Sums of squares for a spin-½ chain with YIY, XZ, ZX and X terms

Each site n ∈ ℤ has a spin ½, with Pauli matrices Xₙ, Yₙ, Zₙ, and

H = Σₙ [YₙYₙ₊₂ − XₙZₙ₊₁ − ZₙXₙ₊₁ − 1.5 Xₙ].

Bound the ground-state energy per site, e, by writing H as a constant plus squares.

Bounds are rounded outwards (lower ones down, upper ones up), but values after ≈ are rounded to the nearest. Gaps come from the printed numbers.

Term by term, e ≥ −4.5. Anticommuting terms do better, with a term shared among its translates where that helps: (Y₁Y₃ − Z₁X₂ − 1.5X₁)² = 4.25 and (−0.5X₁Z₂ − 0.5X₂Z₃)² = 0.5, so e ≥ −√4.25 − √0.5 ≥ −2.769.

A square A†A has a nonnegative mean, and a Pauli string's lies in [−1, 1]. Write ≃ for equality once summed over translates.
A = 11 − 6X₃ − 2Z₃ − Y₂Y₃ − 4X₃Z₄ − 4Z₃X₄ + 4Y₁Y₃ has A†A = 210 − 132X₃ − 44Z₃ + 16X₄ + 48Z₄ − 8Y₁Y₂ − 22Y₂Y₃ − 88X₃Z₄ + 32Y₃Y₄ − 88Z₃X₄ + 88Y₁Y₃ ≃ 210 − 116X₁ + 4Z₁ − 88X₁Z₂ + 2Y₁Y₂ − 88Z₁X₂ + 88Y₁Y₃.
The summand of H is then ≃ (1/88) A†A − 105/44 − (2/11) X₁ − (1/22) Z₁ − (1/44) Y₁Y₂, so e ≥ −105/44 − 2/11 − 1/22 − 1/44 = −29/11 ≈ −2.6364.

A better choice:
B = 11 − 7X₂ − 2Z₂ − 3Z₁X₂ − 5Z₂X₃ + 4Y₂Y₄ has B†B = 224 + 42Z₁ − 154X₂ − 44Z₂ + 20X₃ − 66Z₁X₂ − 110Z₂X₃ + 88Y₂Y₄ ≃ 224 − 134X₁ − 2Z₁ − 176Z₁X₂ + 88Y₁Y₃.
C = 9 − 5X₂ − Z₂ − 4X₁Z₂ − 2X₂Z₃ + 3Y₂Y₄ has C†C = 136 + 8X₁ − 90X₂ − 18Z₂ + 20Z₃ − 72X₁Z₂ − 36X₂Z₃ + 54Y₂Y₄ ≃ 136 − 82X₁ + 2Z₁ − 108X₁Z₂ + 54Y₁Y₃.
The summand of H is then ≃ 0.00568 B†B + 0.009 C†C − 2.49632 − 0.00088 X₁ − 0.00664 Z₁ − 0.028 X₁Z₂ − 0.00032 Z₁X₂ + 0.01416 Y₁Y₃, so e ≥ −2.54632, after subtracting the sizes of the leftover strings.

Matrix-product states of bond dimension χ give e ≤ −2.318 (χ = 2), −2.3612 (χ = 4) and −2.3613 (χ = 8 to 32). From its unrounded means, the best has ⟨B†B⟩ = 13.6 and ⟨C†C⟩ = 8.8. With their weights these contribute 0.077 + 0.079 = 0.156 to its excess of about 0.185 over −2.54632, and the leftover strings the rest. The best product state found has −2.1716, which puts the correlation energy at about 0.1897. Gaps to −2.3613 below are fractions of that.

A semidefinite program finds the best squares built from all strings, of limited length, in a window of sites, with leftover terms of H bounded by their size:

most factors | most sites spanned | window | strings | e ≥ | gap | time
1 | 1 | 4 | 13 | −3.004 | 339% | 0.01 s
1 | 1 | 12 | 37 | −3.00001 | 337% | 0.02 s
2 | 2 | 4 | 40 | −2.459 | 52% | 0.02 s
2 | 2 | 10 | 112 | −2.3674 | 3.2% | 0.3 s
2 | 3 | 6 | 100 | −2.374 | 6.7% | 0.2 s
3 | 3 | 4 | 112 | −2.459 | 52% | 0.1 s
3 | 3 | 6 | 208 | −2.372 | 5.6% | 2 s
2 | 3 | 10 | 184 | −2.3628 | 0.79% | 2 s

So −2.3628 ≤ e ≤ −2.3613. The lower bound comes from the row (2, 3, 10), by a separate certificate that is not printed. The row (2, 2, 10) falls from −2.3674 to −2.409 when the squares may not use Yₙ anywhere, −2.394 without Zₙ, −2.388 without ZₙZₙ₊₁, −2.379 without XₙXₙ₊₁, −2.377 without Xₙ, −2.3689 without YₙYₙ₊₁, −2.3688 without ZₙYₙ₊₁ and −2.3688 without YₙZₙ₊₁. Other strings, which it uses no more than these, were not tested.

uncertified mean | best row's optimum | trial state
YₙYₙ₊₂ | −0.181 | −0.175
XₙZₙ₊₁ | 0.524 | 0.525
ZₙXₙ₊₁ | 0.524 | 0.525
Xₙ | 0.756 | 0.758
Zₙ | 0.520 | 0.522